# Completing a square for each off-diagonal term: two empty orbitals and two lone pairs of the cation C=[NH+]C1=BN1 with its B–N5 bond stretched to 2.20 Å

The cation C₂H₄BN₂⁺ (SMILES C=[NH+]C1=BN1, with its heavy atoms numbered from the left), with its B–N5 bond stretched from 1.41 to 2.20 Å. We keep 4 electrons in 4 localized RHF/6-31G orbitals, and freeze the other 30. Filled in the mean field: 1 = sp(N5), 2 = sp(B). Empty: 3 = p(B), 4 = p′(B). Only the repulsion integrals that round to at least 40 millihartree in size are kept, and the mean field of the others is included in h.

H = Σ h_pq E_pq + ½ Σ (pq|rs) (E_pq E_rs − δ_qr E_ps), where E_pq = a†_p↑ a_q↑ + a†_p↓ a_q↓. It is defined by these rounded integrals, in units of 10 millihartree, with h_pq = h_qp and (pq|rs) = (qp|rs) = (rs|pq). Any others are zero.
h11 = −190, h22 = −147, h33 = −131, h44 = −136, h12 = −1, h14 = 7, h24 = −7
(11|11) = 74, (11|22) = 21, (11|33) = 24, (11|44) = 27, (22|22) = 52, (22|33) = 45, (22|44) = 46, (33|33) = 48, (33|44) = 44, (44|44) = 49
(23|23) = 8, (24|24) = 8
(11|14) = −7, (11|24) = 4

Proved bounds are rounded outwards, the gaps between them come from the printed numbers, and a number after “at most” is rounded up. Means, estimates and other approximate numbers below are rounded one at a time, so a list of them can miss its exact total in the last digit, and one that shows as zero may just be small. The bounds and gains that are used to compare choices come from unrounded coefficients, so a proof with rounded ones can differ from them. Choices that are combined are tuned again together, so their gains do not simply add.

The aim is to bound the lowest energy E with two up and two down electrons from below, by using the Cauchy–Schwarz inequality to trade every term that moves electrons for terms that only count them.

## A trial state

H is small enough to diagonalize numerically, so we use the ground state and its energy to choose a short trial state, allowing up to nine configurations and 30 determinants in all. For an upper bound, mix these configurations, where |2↑0↓⟩ means a†_1↑ a†_1↓ a†_2↑ a†_4↓ acting on the vacuum, and so on:
φ1 = |2200⟩
φ2 = |2020⟩
φ3 = |2002⟩
φ4 = |2↑0↓⟩ − |2↓0↑⟩
The determinant |2200⟩ has the energy −2·190 − 2·147 + 74 + 52 + 4·21 = −464. By the Slater–Condon rules, the lower triangle of ⟨φi|H + 464|φj⟩ is
φ1: 0
φ2: 8, 40
φ3: 8, 0, 43
φ4: 2, 0, 2, 50
Take ψ = 50 φ1 − 9 φ2 − 9 φ3 − φ4. Then ⟨ψ|H + 464|ψ⟩ = −7791 and ⟨ψ|ψ⟩ = 2664, so E ≤ −464 − 7791/2664 ≤ −466.92.

## The terms to pay for

Write a1 = a_1↑ and b1 = a_1↓, x1 = a1†a1 and y1 = b1†b1 for their occupations, x1′ = 1 − x1, and so on. Let D be the part of H that is diagonal in these occupations. The ground state can be taken even or odd under reversing all spins. Then a term and its mirror image have the same mean, so we add their coefficients, and we average over each determinant and its mirror image. Measured from −464, D has the values
|2200⟩ 0, |2↑↓0⟩ 15, |2↑0↓⟩ 17, |20↑↓⟩ 37, |2020⟩ 40, |2002⟩ 43, |↑2↓0⟩ 49, |↑20↓⟩ 49, |↑↓↓↑⟩ 59, |↑↓↑↓⟩ 59, |↑↓02⟩ 63, |↑↓20⟩ 64, |↑↑↓↓⟩ 67, |↑0↓2⟩ 86, |↑02↓⟩ 87, |02↑↓⟩ 165, |0202⟩ 167, |0220⟩ 172, |0↑↓2⟩ 180, |0↑2↓⟩ 183, |0022⟩ 203

The amplitude of a single hop can depend on the other occupations. Wherever the hop can act, we can rewrite it by using x + x′ = 1 and the fixed numbers of electrons: the x add up to 2 and the y add up to 2. We choose the form whose pieces will be cheapest, which usually means factors that are rarely 1 in ψ:
a2†a1: −2 becomes −2 x3′ − 2 x3
a4†a1: 14 − 14 y1 becomes 14 y1′
a4†a2: −14 + 8 x1 + 8 y1 becomes −8 x1′ − 8 y1′ + 2 y2′ + 2 y2

The rest of H is then Σ t (X + X†), with these terms.

| term | X | t | 2t ⟨X⟩ in ψ |
| --- | --- | --- | --- |
| 1 | a2†b3†b2a3 | 8 | 0.00 |
| 2 | a2†b4†b2a4 | 8 | 0.01 |
| 3 | a3†b3†b2a2 | 8 | −2.70 |
| 4 | a4†b4†b2a2 | 8 | −2.70 |
| 5 | x3a2†a1 | −2 | 0.00 |
| 6 | x3′a2†a1 | −2 | 0.00 |
| 7 | y1′a4†a1 | 14 | 0.00 |
| 8 | x1′a4†a2 | −8 | 0.00 |
| 9 | y1′a4†a2 | −8 | 0.00 |
| 10 | y2a4†a2 | 2 | −0.08 |
| 11 | y2′a4†a2 | 2 | 0.01 |

## Choosing how to factor each term

If X = ±A†B, and α and β are positive with αβ ≥ t², then
α A†A + β B†B + t (X + X†) = (αA ± tB)†(αA ± tB)/α + (β − t²/α) B†B ≥ 0.
So the term can be traded for −α A†A − β B†B, which is diagonal. In a state where these two have the means p and q, the best ratio is α/β = q/p, and the trade costs 2|t| √(pq). We want the factoring with the smallest pq, among those with at most two fermion operators in each factor. To estimate p and q, use ψ, adding 0.001 to the probability of every determinant, without normalizing again, so that none is free.

Term 2, a2†b4†b2a4:
(b4a2)†(b2a4): ⟨x2y4⟩ ≈ 0.0094 and ⟨x4y2⟩ ≈ 0.0094, which costs about 0.15
−(b2†a2)†(b4†a4): ⟨x2y2′⟩ ≈ 0.0094 and ⟨x4y4′⟩ ≈ 0.0094, which costs about 0.15
(a4†a2)†(b4†b2): ⟨x2x4′⟩ ≈ 0.9508 and ⟨y2y4′⟩ ≈ 0.9508, which costs about 15.21
(b2†b4)†(a2†a4): ⟨y2′y4⟩ ≈ 0.0428 and ⟨x2′x4⟩ ≈ 0.0428, which costs about 0.68
−(a4†b4)†(a2†b2): ⟨x4′y4⟩ ≈ 0.0094 and ⟨x2′y2⟩ ≈ 0.0094, which costs about 0.15
(a4†b2†)†(a2†b4†): ⟨x4′y2′⟩ ≈ 0.040 and ⟨x2′y4′⟩ ≈ 0.040, which costs about 0.64
Take (b4a2)†(b2a4).

Term 3, a3†b3†b2a2:
(b3a3)†(b2a2): ⟨x3y3⟩ ≈ 0.0394 and ⟨x2y2⟩ ≈ 0.9474, which costs about 3.09
−(b2†a3)†(b3†a2): ⟨x3y2′⟩ ≈ 0.0394 and ⟨x2y3′⟩ ≈ 0.9478, which costs about 3.09
(a2†a3)†(b3†b2): ⟨x2′x3⟩ ≈ 0.0424 and ⟨y2y3′⟩ ≈ 0.9508, which costs about 3.21
(b2†b3)†(a3†a2): ⟨y2′y3⟩ ≈ 0.0424 and ⟨x2x3′⟩ ≈ 0.9508, which costs about 3.21
−(a2†b3)†(a3†b2): ⟨x2′y3⟩ ≈ 0.0394 and ⟨x3′y2⟩ ≈ 0.9478, which costs about 3.09
(a2†b2†)†(a3†b3†): ⟨x2′y2′⟩ ≈ 0.0698 and ⟨x3′y3′⟩ ≈ 0.9786, which costs about 4.18
Take (b3a3)†(b2a2).

Term 4, a4†b4†b2a2:
(b4a4)†(b2a2): ⟨x4y4⟩ ≈ 0.0394 and ⟨x2y2⟩ ≈ 0.9474, which costs about 3.09
−(b2†a4)†(b4†a2): ⟨x4y2′⟩ ≈ 0.0394 and ⟨x2y4′⟩ ≈ 0.9474, which costs about 3.09
(a2†a4)†(b4†b2): ⟨x2′x4⟩ ≈ 0.0428 and ⟨y2y4′⟩ ≈ 0.9508, which costs about 3.23
(b2†b4)†(a4†a2): ⟨y2′y4⟩ ≈ 0.0428 and ⟨x2x4′⟩ ≈ 0.9508, which costs about 3.23
−(a2†b4)†(a4†b2): ⟨x2′y4⟩ ≈ 0.0394 and ⟨x4′y2⟩ ≈ 0.9474, which costs about 3.09
(a2†b2†)†(a4†b4†): ⟨x2′y2′⟩ ≈ 0.0698 and ⟨x4′y4′⟩ ≈ 0.9778, which costs about 4.18
Take (b4a4)†(b2a2).

Term 7, y1′a4†a1:
(b1†a4)†(b1†a1): ⟨x4y1′⟩ ≈ 0.009 and ⟨x1y1′⟩ ≈ 0.009, which costs about 0.25
−(a1†b1†)†(a4†b1†): ⟨x1′y1′⟩ ≈ 0.009 and ⟨x4′y1′⟩ ≈ 0.009, which costs about 0.25
(y1′)†(a4†a1): ⟨y1′⟩ ≈ 0.018 and ⟨x1x4′⟩ ≈ 0.981, which costs about 3.72
(a1†a4)†(y1′): ⟨x1′x4⟩ ≈ 0.012 and ⟨y1′⟩ ≈ 0.018, which costs about 0.41
Take (b1†a4)†(b1†a1).

Term 10, y2a4†a2:
(b2a4)†(b2a2): ⟨x4y2⟩ ≈ 0.0094 and ⟨x2y2⟩ ≈ 0.9474, which costs about 0.38
−(a2†b2)†(a4†b2): ⟨x2′y2⟩ ≈ 0.0094 and ⟨x4′y2⟩ ≈ 0.9474, which costs about 0.38
(y2)†(a4†a2): ⟨y2⟩ ≈ 0.957 and ⟨x2x4′⟩ ≈ 0.951, which costs about 3.82
(a2†a4)†(y2): ⟨x2′x4⟩ ≈ 0.043 and ⟨y2⟩ ≈ 0.957, which costs about 0.81
Take (b2a4)†(b2a2).

## Balancing the squares

Factor the other terms by the same rule. The bound will be the lowest value of what is left of D, so no determinant may be lowered too far. Each proof is tuned with a small margin for rounding and a slight preference for small α and β, which can lower its bound a little. With the ratios that suit ψ, |↑↓02⟩ would be left at about −17.7. Shifting the ratios numerically, to make the lowest value as high as possible, gives these.

| term | t | X | α A†A | β B†B | slack in ψ |
| --- | --- | --- | --- | --- | --- |
| 1 | 8 | (b3a2)†(b2a3) | 8 x2y3 | 8 x3y2 | 0.00 |
| 2 | 8 | (b4a2)†(b2a4) | 8 x2y4 | 8 x4y2 | 0.01 |
| 3 | 8 | (b3a3)†(b2a2) | 43.2 x3y3 | 1.49 x2y2 | 0.01 |
| 4 | 8 | (b4a4)†(b2a2) | 33.9 x4y4 | 1.89 x2y2 | 0.10 |
| 5 | −2 | (a3a2)†(a3a1) | 13 x2x3 | 0.31 x1x3 | 0.01 |
| 6 | −2 | −(a1†a3†)†(a2†a3†) | 2 x1′x3′ | 2 x2′x3′ | 0.06 |
| 7 | 14 | (b1†a4)†(b1†a1) | 14.1 x4y1′ | 13.91 x1y1′ | 0.00 |
| 8 | −8 | −(a1†a2†)†(a1†a4†) | 21.2 x1′x2′ | 3.02 x1′x4′ | 0.00 |
| 9 | −8 | (b1†a4)†(b1†a2) | 1.25 x4y1′ | 51.5 x2y1′ | 0.00 |
| 10 | 2 | (b2a4)†(b2a2) | 11 x4y2 | 0.37 x2y2 | 0.28 |
| 11 | 2 | (b2†a4)†(b2†a2) | 2 x4y2′ | 2 x2y2′ | 0.08 |

What is left of D is
|2200⟩ −3.75, |2↑↓0⟩ 5.845, |2↑0↓⟩ 1.5, |20↑↓⟩ 34.845, |2020⟩ −3.51, |2002⟩ 5.1, |↑2↓0⟩ −3.465, |↑20↓⟩ −1.955, |↑↓↓↑⟩ 20.86, |↑↓↑↓⟩ 40.89, |↑↓02⟩ −3.03, |↑↓20⟩ −3.32, |↑↑↓↓⟩ 1.195, |↑0↓2⟩ 23.87, |↑02↓⟩ 25.09, |02↑↓⟩ 71.565, |0202⟩ 33.5, |0220⟩ 41.53, |0↑↓2⟩ 69.9, |0↑2↓⟩ 65.265, |0022⟩ 87.35
Its lowest value gives E ≥ −464 − 3.75 = −467.75. That is at most 0.83 below the upper bound. The slacks in the table account for 0.55, and determinants that are left above the lowest for 0.28.

## Looking for better squares

No ratios can do much better with these squares, because they can't rule out a mixture of determinants with about these probabilities, each including its mirror image, in which the terms lower the energy by as much as the squares allow:
|2200⟩ 0.917, |2020⟩ 0.031, |↑2↓0⟩ 0.0011, |↑↓02⟩ 0.051, |↑↓20⟩ 0.000091, |↑↑↓↓⟩ 0.000088
These are rounded, and any under 0.000001 are left out, so they may not add up to exactly 1.

A new square can help only if it rules that mixture out.
- Another factoring can help only if its pq is smaller for the mixture.
- Putting 1 = a†a + aa† between A† and B, for any spin orbital, gives factors with one more fermion operator, which lower fewer determinants.
- A square of two products lets its term lower the energy, whatever its sign in ψ. If the term doesn't really lower the energy, add a third product that cancels the other two on ψ. Its cross terms change other terms' coefficients.

For each term, we scan all the other factorings, and all the ways to insert 1 just once in its present factoring, to find which cost least for the mixture. We also scan the terms' factors for a third product that cancels well. The candidates are the most promising few of each kind, judged by their costs and by the terms' signs in ψ.

With the best unrounded ratios, the squares so far give about −467.69. Here are the candidates that the scan picks, with costs from the unrounded probabilities, and each with the rise from that when all the ratios are balanced again (computed, not proved).
1. Square b4a2 + b2a4 + 0.04 b2a2 for term 2. That term's full cost for the mixture is 0.41, and it contributes 0.01 in ψ. Rise: 0.18.
2. Factor some of term 4 as −(b2†a4)†(b4†a2). Its cost for the mixture goes from 3.45 to 2.44. Rise: 0.57.
3. Insert x2 + x2′ in term 4, for −(a2†b4a4)†(x2b2). Its cost for the mixture goes from 3.45 to 2.44. Rise: 0.57.
4. Factor some of term 7 as −(a1†b1†)†(a4†b1†). Its cost for the mixture goes from 0.72 to 0.00. Rise: 0.52.
5. Insert x1 + x1′ in term 7, for −(a1†b1†a4)†(x1b1†). Its cost for the mixture goes from 0.72 to 0.00. Rise: 0.48.
6. Insert y4 + y4′ in term 10, for (b4b2a4)†(b4b2a2) + (b4†b2a4)†(b4†b2a2). Its cost for the mixture goes from 0.61 to 0.03. Rise: 0.38.
7. Square b2†a4 + b2†a2 − 0.2 b4†a2 for term 11. That term's full cost for the mixture is 0.10, and it contributes 0.01 in ψ. Rise: 0.26.
We add them in turn, largest rise first, and keep up to four that each gain more than 0.03 plus 6% of the gap to the upper bound, both alone and on top of those already kept. If together they close less than 15% of that gap, we keep none.
Take candidates 3 and 7, for a bound of about −467.01. The other large rises overlap with these.

What can't be ruled out now is a mixture of determinants with about these probabilities, each including its mirror image, in which the terms lower the energy by as much as the squares allow:
|2200⟩ 0.930, |2↑0↓⟩ 0.0089, |2020⟩ 0.032, |2002⟩ 0.028, |↑20↓⟩ 0.000026, |↑↓02⟩ 0.0011, |↑↓20⟩ 0.00079, |↑↑↓↓⟩ 0.000033
These are rounded, and any under 0.000001 are left out, so they may not add up to exactly 1.

With the best unrounded ratios, the squares so far give about −467.01. Here are the candidates that the scan picks, with costs from the unrounded probabilities, and each with the rise from that when all the ratios are balanced again (computed, not proved).
1. Square b4a2 + b2a4 + 0.04 b2a2 for term 2. That term's full cost for the mixture is 0.08, and it contributes 0.01 in ψ. Rise: 0.06.
2. Factor some of term 3 as −(b2†a3)†(b3†a2). Its cost for the mixture goes from 2.78 to 2.77. Rise: 0.00.
3. Insert x2 + x2′ in term 3, for −(a2†b3a3)†(x2b2). Its cost for the mixture goes from 2.78 to 2.76. Rise: 0.00.
4. Factor some of term 7 as −(a1†b1†)†(a4†b1†). Its cost for the mixture goes from 0.02 to 0.00. Rise: 0.00.
5. Insert x1 + x1′ in term 7, for −(a1†b1†a4)†(x1b1†). Its cost for the mixture goes from 0.02 to 0.00. Rise: 0.00.
6. Insert y1 + y1′ in term 10, for (b2b1a4)†(b2b1a2) + (b1†b2a4)†(b1†b2a2). Its cost for the mixture goes from 0.27 to 0.26. Rise: 0.00.
Take candidate 1, for a bound of about −466.95.

We allow only two rounds, so we stop here.

## The improved proof

With |A|² = A†A, subtract
2|b2†a4 + b2†a2 − 0.2 b4†a2|², which takes 2 x4y2′ + 2 x2y2′ + 0.08 x2y4′ from D
8|b4a2 + b2a4 + 0.04 b2a2|², which takes 8 x2y4 + 8 x4y2 + 0.0128 x2y2 from D
That leaves t = 0 for term 2, t = 7.6 for term 4, t = 0.96 for term 10 and t = 0 for term 11.

| term | t | X | α A†A | β B†B | slack in ψ |
| --- | --- | --- | --- | --- | --- |
| 1 | 8 | (b3a2)†(b2a3) | 8 x2y3 | 8 x3y2 | 0.00 |
| 3 | 8 | (b3a3)†(b2a2) | 42.5 x3y3 | 1.51 x2y2 | 0.01 |
| 4 | 7.6 | −(a2†b4a4)†(x2b2) | 43.5 x2′x4y4 | 1.33 x2y2 | 0.00 |
| 5 | −2 | (a3a2)†(a3a1) | 15 x2x3 | 0.27 x1x3 | 0.01 |
| 6 | −2 | −(a1†a3†)†(a2†a3†) | 13 x1′x3′ | 0.31 x2′x3′ | 0.01 |
| 7 | 14 | (b1†a4)†(b1†a1) | 18.2 x4y1′ | 10.77 x1y1′ | 0.00 |
| 8 | −8 | −(a1†a2†)†(a1†a4†) | 18.3 x1′x2′ | 3.5 x1′x4′ | 0.00 |
| 9 | −8 | (b1†a4)†(b1†a2) | 3.25 x4y1′ | 19.7 x2y1′ | 0.00 |
| 10 | 0.96 | (b2a4)†(b2a2) | 21 x4y2 | 0.05 x2y2 | 0.02 |

What is left of D is
|2200⟩ −2.9828, |2↑↓0⟩ 5.825, |2↑0↓⟩ −2.655, |20↑↓⟩ 35.71, |2020⟩ −2.77, |2002⟩ −2.81, |↑2↓0⟩ 13.5322, |↑20↓⟩ 5.8222, |↑↓↓↑⟩ 13.985, |↑↓↑↓⟩ 36.94, |↑↓02⟩ −2.015, |↑↓20⟩ −2.31, |↑↑↓↓⟩ 15.115, |↑0↓2⟩ 15.085, |↑02↓⟩ 28.83, |02↑↓⟩ 89.3822, |0202⟩ 72.9472, |0220⟩ 72.3172, |0↑↓2⟩ 82.8, |0↑2↓⟩ 74.025, |0022⟩ 75.25
Its lowest value gives E ≥ −464 − 2.9828 = −466.9828. That is at most 0.07 below the upper bound. The slacks in the table account for 0.05, the squares of three products for 0.00, and determinants that are left above the lowest for 0.01. Rounding accounts for the remaining 0.01.

## Result

So, rounding outwards, −466.99 ≤ E ≤ −466.92 is proved for this Hamiltonian. The window is 0.07 wide (about 0.70 millihartree), against the 2.92 by which the upper bound lies below the lowest determinant. Diagonalizing in floating point gives E ≈ −466.93, which isn't part of the proof.

# The same method for the out-of-plane π electrons of hydrazoic acid with its N2–N1–H angle at 95°

Hydrazoic acid (HN₃, SMILES N=[N+]=[N-], with its heavy atoms numbered from the left), with its N2–N1–H angle set to 95°. Bond lengths in Å: N1–N2 1.19; N2–N3 1.12. We keep 4 electrons in 3 localized RHF/6-31G orbitals, and freeze the other 18. Filled in the mean field: 1 = π(N2–N3), 2 = π(N1–N2). Empty: 3 = π*(N1–N2–N3). Only the repulsion integrals that round to at least 40 millihartree in size are kept, and the mean field of the others is included in h.

H = Σ h_pq E_pq + ½ Σ (pq|rs) (E_pq E_rs − δ_qr E_ps), where E_pq = a†_p↑ a_q↑ + a†_p↓ a_q↓. It is defined by these rounded integrals, in units of 10 millihartree, with h_pq = h_qp and (pq|rs) = (qp|rs) = (rs|pq). Any others are zero.
h11 = −186, h22 = −173, h33 = −141, h12 = −16, h13 = 13, h23 = 7
(11|11) = 57, (11|22) = 33, (11|33) = 50, (22|22) = 55, (22|33) = 45, (33|33) = 53
(13|13) = 14, (23|23) = 13
(11|13) = 4, (11|23) = −11, (22|13) = −8, (22|23) = 9, (33|13) = −4, (33|23) = −5
(12|13) = −6

The aim is to bound the lowest energy E with two up and two down electrons from below, by using the Cauchy–Schwarz inequality to trade every term that moves electrons for terms that only count them.

## A trial state

H is small enough to diagonalize numerically, so we use the ground state and its energy to choose a short trial state, allowing up to nine configurations and 30 determinants in all. For an upper bound, mix these configurations, where |↑↓2⟩ means a†_1↑ a†_2↓ a†_3↑ a†_3↓ acting on the vacuum, and so on:
φ1 = |220⟩
φ2 = |022⟩
φ3 = |202⟩
φ4 = |↑↓2⟩ − |↓↑2⟩
φ5 = |↑2↓⟩ − |↓2↑⟩
The determinant |220⟩ has the energy −2·186 − 2·173 + 57 + 55 + 4·33 = −474. By the Slater–Condon rules, the lower triangle of ⟨φi|H + 474|φj⟩ is
φ1: 0
φ2: 14, 108
φ3: 13, 0, 102
φ4: 0, −32, −32, 164
φ5: 2, −14, 0, −24, 126
Take ψ = 50 φ1 − 7 φ2 − 7 φ3 − 3 φ4 − 2 φ5. Then ⟨ψ|H + 474|ψ⟩ = −10398 and ⟨ψ|ψ⟩ = 2624, so E ≤ −474 − 10398/2624 ≤ −477.96.

## The terms to pay for

The ground state can be taken even or odd under reversing all spins. Then a term and its mirror image have the same mean, so we add their coefficients, and we average over each determinant and its mirror image. Measured from −474, D has the values
|220⟩ 0, |2↑↓⟩ 42, |↑2↓⟩ 49, |↑↓2⟩ 82, |202⟩ 102, |022⟩ 108

The amplitude of a single hop can depend on the other occupations. Wherever the hop can act, we can rewrite it by using x + x′ = 1 and the fixed numbers of electrons: the x′ add up to 1 and the y′ add up to 1. We choose the form whose pieces will be cheapest, which usually means factors that are rarely 1 in ψ:
a2†a1: −32 becomes −32 y1′ − 32 y2′ − 32 y3′
a3†a1: 26 + 8 y1 − 16 x2 − 16 y2 − 8 y3 becomes −14 y1′ + 10 y2′ + 2 y3′
a3†a2: 14 − 10 x1 − 22 y1 + 18 y2 − 10 y3 becomes 12 y1′ − 28 y2′

The rest of H is then Σ t (X + X†), with these terms.

| term | X | t | 2t ⟨X⟩ in ψ |
| --- | --- | --- | --- |
| 1 | a1†b3†b1a2 | −12 | −0.05 |
| 2 | a1†b3†b1a3 | 14 | 0.04 |
| 3 | a2†b3†b1a1 | −12 | 0.00 |
| 4 | a2†b3†b2a3 | 13 | 0.00 |
| 5 | a3†b3†b1a1 | 14 | −3.73 |
| 6 | a3†b3†b2a2 | 13 | −3.47 |
| 7 | y1′a2†a1 | −32 | −0.51 |
| 8 | y2′a2†a1 | −32 | −0.51 |
| 9 | y3′a2†a1 | −32 | 0.00 |
| 10 | y1′a3†a1 | −14 | −0.15 |
| 11 | y2′a3†a1 | 10 | 0.00 |
| 12 | y3′a3†a1 | 2 | −0.15 |
| 13 | y1′a3†a2 | 12 | −0.05 |
| 14 | y2′a3†a2 | −28 | 0.00 |

## Choosing how to factor each term

Term 2, a1†b3†b1a3:
(b3a1)†(b1a3): ⟨x1y3⟩ ≈ 0.0276 and ⟨x3y1⟩ ≈ 0.0276, which costs about 0.77
−(b1†a1)†(b3†a3): ⟨x1y1′⟩ ≈ 0.0070 and ⟨x3y3′⟩ ≈ 0.0035, which costs about 0.14
(a3†a1)†(b3†b1): ⟨x1x3′⟩ ≈ 0.957 and ⟨y1y3′⟩ ≈ 0.957, which costs about 26.80
(b1†b3)†(a1†a3): ⟨y1′y3⟩ ≈ 0.02663 and ⟨x1′x3⟩ ≈ 0.02663, which costs about 0.75
−(a3†b3)†(a1†b1): ⟨x3′y3⟩ ≈ 0.0035 and ⟨x1′y1⟩ ≈ 0.0070, which costs about 0.14
(a3†b1†)†(a1†b3†): ⟨x3′y1′⟩ ≈ 0.0025 and ⟨x1′y3′⟩ ≈ 0.0025, which costs about 0.07
Take (a3†b1†)†(a1†b3†).

Term 5, a3†b3†b1a1:
(b3a3)†(b1a1): ⟨x3y3⟩ ≈ 0.0482 and ⟨x1y1⟩ ≈ 0.9754, which costs about 6.07
−(b1†a3)†(b3†a1): ⟨x3y1′⟩ ≈ 0.0241 and ⟨x1y3′⟩ ≈ 0.9547, which costs about 4.25
(a1†a3)†(b3†b1): ⟨x1′x3⟩ ≈ 0.0266 and ⟨y1y3′⟩ ≈ 0.9573, which costs about 4.47
(b1†b3)†(a3†a1): ⟨y1′y3⟩ ≈ 0.0266 and ⟨x1x3′⟩ ≈ 0.9573, which costs about 4.47
−(a1†b3)†(a3†b1): ⟨x1′y3⟩ ≈ 0.0241 and ⟨x3′y1⟩ ≈ 0.9547, which costs about 4.25
(a1†b1†)†(a3†b3†): ⟨x1′y1′⟩ ≈ 0.0197 and ⟨x3′y3′⟩ ≈ 0.9537, which costs about 3.84
Take (a1†b1†)†(a3†b3†).

Term 6, a3†b3†b2a2:
(b3a3)†(b2a2): ⟨x3y3⟩ ≈ 0.0482 and ⟨x2y2⟩ ≈ 0.9785, which costs about 5.65
−(b2†a3)†(b3†a2): ⟨x3y2′⟩ ≈ 0.0241 and ⟨x2y3′⟩ ≈ 0.9563, which costs about 3.95
(a2†a3)†(b3†b2): ⟨x2′x3⟩ ≈ 0.0251 and ⟨y2y3′⟩ ≈ 0.9573, which costs about 4.03
(b2†b3)†(a3†a2): ⟨y2′y3⟩ ≈ 0.0251 and ⟨x2x3′⟩ ≈ 0.9573, which costs about 4.03
−(a2†b3)†(a3†b2): ⟨x2′y3⟩ ≈ 0.0241 and ⟨x3′y2⟩ ≈ 0.9563, which costs about 3.95
(a2†b2†)†(a3†b3†): ⟨x2′y2′⟩ ≈ 0.0197 and ⟨x3′y3′⟩ ≈ 0.9537, which costs about 3.56
Take (a2†b2†)†(a3†b3†).

Term 7, y1′a2†a1:
(b1†a2)†(b1†a1): ⟨x2y1′⟩ ≈ 0.0222 and ⟨x1y1′⟩ ≈ 0.0070, which costs about 0.80
−(a1†b1†)†(a2†b1†): ⟨x1′y1′⟩ ≈ 0.0197 and ⟨x2′y1′⟩ ≈ 0.0044, which costs about 0.60
(y1′)†(a2†a1): ⟨y1′⟩ ≈ 0.0266 and ⟨x1x2′⟩ ≈ 0.0251, which costs about 1.65
(a1†a2)†(y1′): ⟨x1′x2⟩ ≈ 0.0266 and ⟨y1′⟩ ≈ 0.0266, which costs about 1.70
Take −(a1†b1†)†(a2†b1†).

Term 9, y3′a2†a1:
(b3†a2)†(b3†a1): ⟨x2y3′⟩ ≈ 0.956 and ⟨x1y3′⟩ ≈ 0.955, which costs about 61.15
−(a1†b3†)†(a2†b3†): ⟨x1′y3′⟩ ≈ 0.0025 and ⟨x2′y3′⟩ ≈ 0.0010, which costs about 0.10
(y3′)†(a2†a1): ⟨y3′⟩ ≈ 0.9573 and ⟨x1x2′⟩ ≈ 0.0251, which costs about 9.92
(a1†a2)†(y3′): ⟨x1′x2⟩ ≈ 0.02663 and ⟨y3′⟩ ≈ 0.95727, which costs about 10.22
Take −(a1†b3†)†(a2†b3†).

## Balancing the squares

Factor the other terms by the same rule. With the ratios that suit ψ, |2↑↓⟩ would be left at about −95.7. Shifting the ratios numerically, to make the lowest value as high as possible, gives these.

| term | t | X | α A†A | β B†B | slack in ψ |
| --- | --- | --- | --- | --- | --- |
| 1 | −12 | (a2†b1†)†(a1†b3†) | 19 x2′y1′ | 7.58 x1′y3′ | 0.02 |
| 2 | 14 | (a3†b1†)†(a1†b3†) | 14 x3′y1′ | 14 x1′y3′ | 0.09 |
| 3 | −12 | (a1†b1†)†(a2†b3†) | 13 x1′y1′ | 11.08 x2′y3′ | 0.24 |
| 4 | 13 | (a3†b2†)†(a2†b3†) | 13 x3′y2′ | 13 x2′y3′ | 0.00 |
| 5 | 14 | (a1†b1†)†(a3†b3†) | 70.2 x1′y1′ | 2.8 x3′y3′ | 0.24 |
| 6 | 13 | (a2†b2†)†(a3†b3†) | 61.8 x2′y2′ | 2.74 x3′y3′ | 0.30 |
| 7 | −32 | −(a1†b1†)†(a2†b1†) | 17.91 x1′y1′ | 57.2 x2′y1′ | 0.02 |
| 8 | −32 | −(a1†b2†)†(a2†b2†) | 60.4 x1′y2′ | 16.96 x2′y2′ | 0.01 |
| 9 | −32 | −(a1†b3†)†(a2†b3†) | 39.2 x1′y3′ | 26.13 x2′y3′ | 0.06 |
| 10 | −14 | −(a1†b1†)†(a3†b1†) | 12.49 x1′y1′ | 15.7 x3′y1′ | 0.11 |
| 11 | 10 | −(a1†b2†)†(a3†b2†) | 19.4 x1′y2′ | 5.16 x3′y2′ | 0.07 |
| 12 | 2 | −(a1†b3†)†(a3†b3†) | 11 x1′y3′ | 0.37 x3′y3′ | 0.22 |
| 13 | 12 | −(a2†b1†)†(a3†b1†) | 19 x2′y1′ | 7.58 x3′y1′ | 0.02 |
| 14 | −28 | −(a2†b2†)†(a3†b2†) | 28.8 x2′y2′ | 27.23 x3′y2′ | 0.54 |

What is left of D is
|220⟩ −5.91, |2↑↓⟩ −5.8, |↑2↓⟩ −5.53, |↑↓2⟩ −5.5, |202⟩ −5.56, |022⟩ −5.6
Its lowest value gives E ≥ −474 − 5.91 = −479.91. That is at most 1.95 below the upper bound. The slacks in the table account for 1.94, and determinants that are left above the lowest for 0.02. Rounding accounts for the remaining −0.01.

## Looking for better squares

No ratios can do much better with these squares, because they can't rule out a mixture of determinants with about these probabilities, each including its mirror image, in which the terms lower the energy by as much as the squares allow:
|220⟩ 0.794, |2↑↓⟩ 0.073, |↑2↓⟩ 0.048, |↑↓2⟩ 0.019, |202⟩ 0.035, |022⟩ 0.031
These are rounded, and any under 0.000001 are left out, so they may not add up to exactly 1.

With the best unrounded ratios, the squares so far give about −479.84. Here are the candidates that the scan picks, with costs from the unrounded probabilities, and each with the rise from that when all the ratios are balanced again (computed, not proved).
1. Square a3†b1† + a1†b3† + 0.57 a1†b1† for term 2. That term's full cost for the mixture is 0.68, and it contributes 0.04 in ψ. Rise: 0.53.
2. Square a1†b3† + a2†b3† + 0.29 a1†b1† for term 9. That term's full cost for the mixture is 1.90, and it contributes 0.00 in ψ. Rise: 0.00.
3. Factor some of term 10 as (b1†a3)†(b1†a1). Its cost for the mixture goes from 0.77 to 1.04. Rise: 0.00.
4. Factor some of term 12 as (b3†a3)†(b3†a1). Its cost for the mixture goes from 0.55 to 0.90. Rise: 0.00.
5. Square a2†b2† + a3†b2† + 2.3 a1†b2† for term 14. That term's full cost for the mixture is 1.99, and it contributes 0.00 in ψ. Rise: 0.00.
Take candidate 1, for a bound of about −479.31.

What can't be ruled out now is a mixture of determinants with about these probabilities, each including its mirror image, in which the terms lower the energy by as much as the squares allow:
|220⟩ 0.840, |2↑↓⟩ 0.058, |↑2↓⟩ 0.027, |↑↓2⟩ 0.016, |202⟩ 0.033, |022⟩ 0.026
These are rounded, and any under 0.000001 are left out, so they may not add up to exactly 1.

With the best unrounded ratios, the squares so far give about −479.31. Here are the candidates that the scan picks, with costs from the unrounded probabilities, and each with the rise from that when all the ratios are balanced again (computed, not proved).
1. Square a1†b1† − a2†b3† + 2.3 a2†b1† for term 3. That term's full cost for the mixture is 0.66, and it contributes 0.00 in ψ. Rise: 0.37.
2. Factor some of term 4 as −(b2†a2)†(b3†a3). Its cost for the mixture goes from 0.75 to 1.03. Rise: 0.00.
3. Square a1†b3† + a2†b3† + 0.29 a1†b1† for term 9. That term's full cost for the mixture is 1.27, and it contributes 0.00 in ψ. Rise: 0.00.
4. Factor some of term 10 as (b1†a3)†(b1†a1). Its cost for the mixture goes from 0.53 to 0.76. Rise: 0.00.
5. Square a2†b2† + a3†b2† + 2.3 a1†b2† for term 14. That term's full cost for the mixture is 1.73, and it contributes 0.00 in ψ. Rise: 0.00.
Take candidate 1, for a bound of about −478.94.

We allow only two rounds, so we stop here.

## The improved proof

With |A|² = A†A, subtract
12.3|a3†b1† + a1†b3† + 0.57 a1†b1†|², which takes 12.3 x3′y1′ + 12.3 x1′y3′ + 3.99627 x1′y1′ from D
4.3|a1†b1† − a2†b3† + 2.3 a2†b1†|², which takes 4.3 x1′y1′ + 4.3 x2′y3′ + 22.747 x2′y1′ from D
That leaves t = 1.7 for term 2, t = −7.7 for term 3, t = −22.11 for term 7, t = 0.022 for term 10 and t = 0.11 for term 11.

| term | t | X | α A†A | β B†B | slack in ψ |
| --- | --- | --- | --- | --- | --- |
| 1 | −12 | (a2†b1†)†(a1†b3†) | 16.7 x2′y1′ | 8.63 x1′y3′ | 0.02 |
| 2 | 1.7 | (a3†b1†)†(a1†b3†) | 1.7 x3′y1′ | 1.7 x1′y3′ | 0.01 |
| 3 | −7.7 | (a1†b1†)†(a2†b3†) | 7.61 x1′y1′ | 7.8 x2′y3′ | 0.14 |
| 4 | 13 | (a3†b2†)†(a2†b3†) | 13 x3′y2′ | 13 x2′y3′ | 0.00 |
| 5 | 14 | (a1†b1†)†(a3†b3†) | 85.5 x1′y1′ | 2.3 x3′y3′ | 0.05 |
| 6 | 13 | (a2†b2†)†(a3†b3†) | 68.7 x2′y2′ | 2.46 x3′y3′ | 0.16 |
| 7 | −22.11 | −(a1†b1†)†(a2†b1†) | 11.17 x1′y1′ | 43.8 x2′y1′ | 0.00 |
| 8 | −32 | −(a1†b2†)†(a2†b2†) | 73.2 x1′y2′ | 13.99 x2′y2′ | 0.00 |
| 9 | −32 | −(a1†b3†)†(a2†b3†) | 44.9 x1′y3′ | 22.81 x2′y3′ | 0.07 |
| 10 | 0.022 | −(a1†b1†)†(a3†b1†) | 0.02 x1′y1′ | 0.03 x3′y1′ | 0.00 |
| 11 | 0.11 | −(a1†b2†)†(a3†b2†) | 0.21 x1′y2′ | 0.06 x3′y2′ | 0.00 |
| 12 | 2 | −(a1†b3†)†(a3†b3†) | 17 x1′y3′ | 0.24 x3′y3′ | 0.10 |
| 13 | 12 | −(a2†b1†)†(a3†b1†) | 16.7 x2′y1′ | 8.63 x3′y1′ | 0.02 |
| 14 | −28 | −(a2†b2†)†(a3†b2†) | 23.98 x2′y2′ | 32.7 x3′y2′ | 0.45 |

What is left of D is
|220⟩ −5, |2↑↓⟩ −4.835, |↑2↓⟩ −4.595, |↑↓2⟩ −4.6785, |202⟩ −4.67, |022⟩ −4.59627
Its lowest value gives E ≥ −474 − 5 = −479. That is at most 1.04 below the upper bound. The slacks in the table account for 1.02, the squares of three products for 0.00, and determinants that are left above the lowest for 0.02.

## Result

So −479.00 ≤ E ≤ −477.96 is proved for this Hamiltonian. The window is 1.04 wide (about 10 millihartree), against the 3.96 by which the upper bound lies below the lowest determinant. Diagonalizing in floating point gives E ≈ −477.99, which isn't part of the proof.